Bounds on BLiH⁷⁺ (line, R = 0.5 bohr) carried over from other molecules

Two electrons move in the continuum around fixed nuclei: B, H and Li lie on a line in that order, with spacing R, where R = 0.5. In atomic units Ĥ = h₁ + h₂ + 1/r₁₂, with h = −∇²/2 − 5/r_B − 1/r_H − 3/r_Li. Energies omit the nuclear repulsion, 3/0.5 + 5/0.5 + 15/1 = 31. The point group is C∞v, of whose rotations about the z axis only multiples of 45° are used to sort the states. How well do certified results for other charges and sizes bound the energy E of its lowest singlet and triplet, with no new integral?

Bounds are rounded outwards (lower ones down, upper ones up), with L/κ and its weighted sum rounded down and the cost of missing charge up. Percentages come from the printed numbers.

Let another molecule have the certified lower bound L, and fit on some of these centres when enlarged κ times. Scaling gives κT − ΣZ/r + 1/r₁₂ ≥ L/κ with its charges Z, where T is the kinetic energy. From a library of solved molecules of comparable charge and size, a linear program picks some, with weights w that use no more repulsion than Ĥ has (Σw ≤ 1), and leave a share t = 1 − Σwκ ≥ 0 of T. If charges totalling z are missing once w is rounded down, they and tT are bounded like a hydrogenic atom, which costs z²/t for singlets and 5z²/(8t) for triplets. Then E is at least Σ wL/κ less that cost. Each row names a molecule, its charges and the centres that it is put on, and κ is the first two centres' distance here over that in the molecule (rounded up if irrational).

singlets of diatomics | L | κ | Z at B | Z at H | Z at Li | L/κ | w
Li₂⁴⁺ (3, 3) on B, H | −16.541 | 0.5/0.8 = 0.625 | 3 | 3 | 0 | −26.466 | 0.015
BeLi⁵⁺ (4, 3) on B, Li | −18.705 | 1/1.25 = 0.8 | 4 | 0 | 3 | −23.382 | 0.681
C₂¹⁰⁺ (6, 6) on B, Li | −50.861 | 1/0.8 = 1.25 | 6 | 0 | 6 | −40.689 | 0.053
N₂¹²⁺ (7, 7) on B, Li | −65.942 | 1/0.8 = 1.25 | 7 | 0 | 7 | −52.754 | 0.09
OC¹²⁺ (8, 6) on B, H | −103.824 | 0.5/0.3 = 5/3 | 8 | 6 | 0 | −62.295 | 0.159
weighted sum |  | 0.997925 | 4.989 | 0.999 | 2.991 | −33.1295 | 0.998

With z = 0.011 + 0.001 + 0.009 and t = 0.002075, E ≥ −33.1295 − 0.2126 = −33.3421.

singlets of up to three centres | L | κ | Z at B | Z at H | Z at Li | L/κ | w
BeLiH⁶⁺ (4, 1, 3) on B, H, Li | −22.625 | 0.5/0.6 = 5/6 | 4 | 1 | 3 | −27.150 | 1/3
BHe₂⁷⁺ (5, 2, 2) on B, H, Li | −34.657 | 0.5/0.5 = 1 | 5 | 2 | 2 | −34.657 | 1/3
NeBe¹²⁺ (10, 4) on B, Li | −110.082 | 1/0.5 = 2 | 10 | 0 | 4 | −55.041 | 1/27
BLi⁶⁺ (5, 3) on B, Li | −28.180 | 1/1 = 1 | 5 | 0 | 3 | −28.180 | 2/9
N₂¹²⁺ (7, 7) on B, Li | −65.942 | 1/0.8 = 1.25 | 7 | 0 | 7 | −52.754 | 2/27
weighted sum |  | 1 | 5 | 1 | 3 | −32.8109 | 1

No charge is missing, so E ≥ −32.8109. From above, the library's best singlet trial function for this shape, that of BeHeH⁵⁺ (4, 1, 2) on B, H, Li, with κ = 5/6, has T ≤ 13.528, 1/r₁₂ ≤ 2.143 and Σ1/r ≥ 7.189 at B, 3.688 at H and 1.896 at Li, so E ≤ 13.528/(5/6)² + (2.143 − 5·7.189 − 3.688 − 3·1.896)/(5/6) ≤ −32.333.

triplets of diatomics | L | κ | Z at B | Z at H | Z at Li | L/κ | w
Li₂⁴⁺ (3, 3) on B, H | −14.232 | 0.5/0.8 = 0.625 | 3 | 3 | 0 | −22.772 | 0.015
BeLi⁵⁺ (4, 3) on B, Li | −17.246 | 1/1.25 = 0.8 | 4 | 0 | 3 | −21.558 | 0.681
C₂¹⁰⁺ (6, 6) on B, Li | −49.728 | 1/0.8 = 1.25 | 6 | 0 | 6 | −39.783 | 0.053
N₂¹²⁺ (7, 7) on B, Li | −65.329 | 1/0.8 = 1.25 | 7 | 0 | 7 | −52.264 | 0.09
OC¹²⁺ (8, 6) on B, H | −83.909 | 0.5/0.3 = 5/3 | 8 | 6 | 0 | −50.346 | 0.159
weighted sum |  | 0.997925 | 4.989 | 0.999 | 2.991 | −29.8399 | 0.998

With z = 0.011 + 0.001 + 0.009 and t = 0.002075, E ≥ −29.8399 − 0.1329 = −29.9728.

triplets of up to three centres | L | κ | Z at B | Z at H | Z at Li | L/κ | w
BeLiH⁶⁺ (4, 1, 3) on B, H, Li | −20.856 | 0.5/0.6 = 5/6 | 4 | 1 | 3 | −25.028 | 0.65
BeLiHe⁷⁺ (4, 2, 3) on B, H, Li | −21.859 | 0.5/0.8 = 0.625 | 4 | 2 | 3 | −34.975 | 0.063
BHeH⁶⁺ (5, 1, 2) on B, H, Li | −22.975 | 0.5/0.6 = 5/6 | 5 | 1 | 2 | −27.570 | 0.063
BHe₂⁷⁺ (5, 2, 2) on B, H, Li | −28.621 | 0.5/0.5 = 1 | 5 | 2 | 2 | −28.621 | 0.079
NeBe¹²⁺ (10, 4) on B, Li | −82.506 | 1/0.5 = 2 | 10 | 0 | 4 | −41.253 | 0.142
weighted sum |  | 23917/24000 | 4.982 | 0.997 | 2.991 | −28.3276 | 0.997

With z = 0.018 + 0.003 + 0.009 and t = 83/24000, E ≥ −28.3276 − 0.1627 = −28.4903. From above, the library's best triplet trial function for this shape, that of LiHeH⁴⁺ (3, 1, 2) on B, H, Li, with κ = 0.625, has T ≤ 7.489, 1/r₁₂ ≤ 0.722 and Σ1/r ≥ 3.811 at B, 2.778 at H and 2.760 at Li, so E ≤ 7.489/0.625² + (0.722 − 5·3.811 − 2.778 − 3·2.760)/0.625 ≤ −27.853.

Solving this system directly shows the losses. In brackets is each bound's distance from the direct upper bound, relative to the ionization energy (the ion's ground energy, from a separate trial function, less this level's upper bound: −17.646 + 32.403 = 14.757 for ¹Σ⁺, −17.646 + 27.939 = 10.293 for ³Σ⁺):

spin | direct enclosure | direct, without electron repulsion | carried lower bounds | carried upper bound
singlet | [−32.4038536, −32.4038173] | −35.302 (20%) | −33.3421 (6.4%), −32.8109 (2.8%) | −32.333 (0.48%)
triplet | [−27.9393058, −27.9392078] | −29.108 (11%) | −29.9728 (20%), −28.4903 (5.4%) | −27.853 (0.84%)

The carried bounds alone put the triplet at least 3.8427 above the singlet.